Pairing of 4 active neutrons in orbits of a spherical Nilsson potential: quasi-spin bounds

Above a frozen core, the model keeps five levels (0g7/2, 2s1/2, 1d3/2, 0h11/2, 1f7/2) at ε = 0, 1, 1.4, 2.5, 6.5 MeV, with room for Ω = 4, 1, 2, 6, 4 time-reversed pairs. All 4 neutrons are paired (seniority 0). With p_j pairs in level j, and S₊ = Σ S_j₊ creating a pair in any state,
H = 2 p₂ + 2.8 p₃ + 5 p₄ + 13 p₅ − G S₊S₋, G = 0.4 MeV.
Bound the lowest energy E in this sector.

Bounds are rounded outwards (lower ones down, upper ones up), and the terms that go into them to the safe side. Gaps come from the printed numbers, unless stated otherwise.

The levels are quasi-spins 2, 1/2, 1, 3, 2, with S_j₊S_j₋ = p_j(Ω_j − p_j + 1). The Fermi sea p = (2, 0, 0, 0, 0) gives E ≤ 0 − 0.4·(2·3) = −2.4. The total quasi-spin is ≤ 17/2, so its Casimir gives S₊S₋ ≤ 2·16 = 32 and E ≥ 0 − 0.4·32 = −12.8. The state φ that attains 32 fills each level to 2/17, and has energy (2/17)·89.6 − 12.8 ≤ −2.25.

Schur complement. The state φ draws 2 of 17 places without replacement, so its energy variance is (2·15/16)·[845.68/17 − (89.6/17)²] ≤ 41.188. Orthogonal to φ the quasi-spin is ≤ 15/2, so S₊S₋ ≤ 1·15 and H ≥ 0 − 0.4·15 = −6. With φ's energy rounded down, the lower root of (−2.259 − E)(−6 − E) = 41.188 gives E ≥ −10.82.

Cooper pairs as bosons. Since p_j ≥ S_j₊S_j₋/Ω_j, Cauchy–Schwarz shows that each pair has at least the energy z, for any z < 0 with G Σ Ω_j/(2ε_j − z) ≤ 1. At z = −3.686 that sum is 0.4·(4/3.686 + 1/5.686 + 2/6.486 + 6/8.686 + 4/16.686) < 1, so E ≥ 2·(−3.686) ≥ −7.38.

Cauchy–Schwarz. With weights w = 0.38, 0.08, 0.14, 0.3, 0.1 of sum 1, S₊S₋ ≤ Σ S_j₊S_j₋/w_j, so H ≥ Σ f_j(p_j) with convex f_j:
f₁ = −(0.4/0.38) p(5 − p), increments −4.21, −2.11, 0, 2.11
f₂ = 2 p − (0.4/0.08) p(2 − p), increments −3.00
f₃ = 2.8 p − (0.4/0.14) p(3 − p), increments −2.91, 2.80
f₄ = 5 p − (0.4/0.3) p(7 − p), increments −3.00, −0.33, 2.33, 5.00, 7.67, 10.33
f₅ = 13 p − (0.4/0.1) p(5 − p), increments −3.00, 5.00, 13.00, 21.00
The 2 smallest increments end at −3.00 (next: −3.00) and give p = (1, 1, 0, 0, 0), so E ≥ −4.211 − 3 + 0 + 0 + 0 ≥ −7.22.

Barta. No off-diagonal element of H is positive, so E is at least the least local energy Hψ/ψ of any ψ > 0. With the amplitude Π x_j^p_j on each placement of the 2 pairs, Hψ/ψ = Σ 2ε_j p_j − G[2 + (Σ p_j/x_j)(Σ (Ω_j − p_j) x_j)]. For x = 1, 0.647, 0.568, 0.424, 0.221, the five lowest of the 14 fillings p and the highest are
(0, 0, 0, 2, 0): 10 − 0.4·(2 + 4.717·8.363) ≥ −6.580
(0, 1, 1, 0, 0): 4.8 − 0.4·(2 + 3.3062·7.996) ≥ −6.575
(0, 0, 2, 0, 0): 5.6 − 0.4·(2 + 3.5212·8.075) ≥ −6.574
(2, 0, 0, 0, 0): 0 − 0.4·(2 + 2·7.211) ≥ −6.569
(0, 0, 0, 0, 2): 26 − 0.4·(2 + 9.049774·8.769) ≥ −6.543
(1, 0, 0, 0, 1): 13 − 0.4·(2 + 5.5249·7.99) ≥ −5.458
So E ≥ −6.580.

The projected BCS state (S₁₊ + 0.65 S₂₊ + 0.57 S₃₊ + 0.42 S₄₊ + 0.21 S₅₊)²|0⟩/2! has a squared norm of about 17.6, the t² coefficient of (1 + t)⁴ (1 + 0.4225 t) (1 + 0.3249 t)² (1 + 0.1764 t)⁶ (1 + 0.0441 t)⁴. It has ⟨p⟩ ≈ 1.21, 0.141, 0.221, 0.369, 0.0628 and, from unrounded values, Σ 2ε_j⟨p_j⟩ ≤ 3.56085 and ⟨S₊S₋⟩ ≥ 24.93585, so E ≤ 3.56085 − 0.4·24.93585 ≤ −6.4134. Barta's least and greatest local energies Hψ/ψ for a converged ψ > 0 (14 components, 10 ms) give −6.4155 ≤ E ≤ −6.4154, with ⟨p⟩ ≈ 1.21, 0.142, 0.219, 0.364, 0.0628. That upper bound is a gain of 4.0154 MeV on the sea, of which this projected state misses 0.050%.

The column G = 0.4 gives the gap from each lower bound above to −6.4154, as a share of that gain. The other two use their own gains, and retuned, unrounded bounds.
method | G = 0.1 | G = 0.4 | G = 1.6 | time
Casimir | 1188% | 159% | 28% | <1 ms
Schur | 2016% | 110% | 2.5% | <1 ms
bosons | 123% | 24% | 10% | 0.1 s
Cauchy–Schwarz | 0.81% | 20% | 10% | 50 ms
Barta | 24% | 4.1% | 0.22% | 20 ms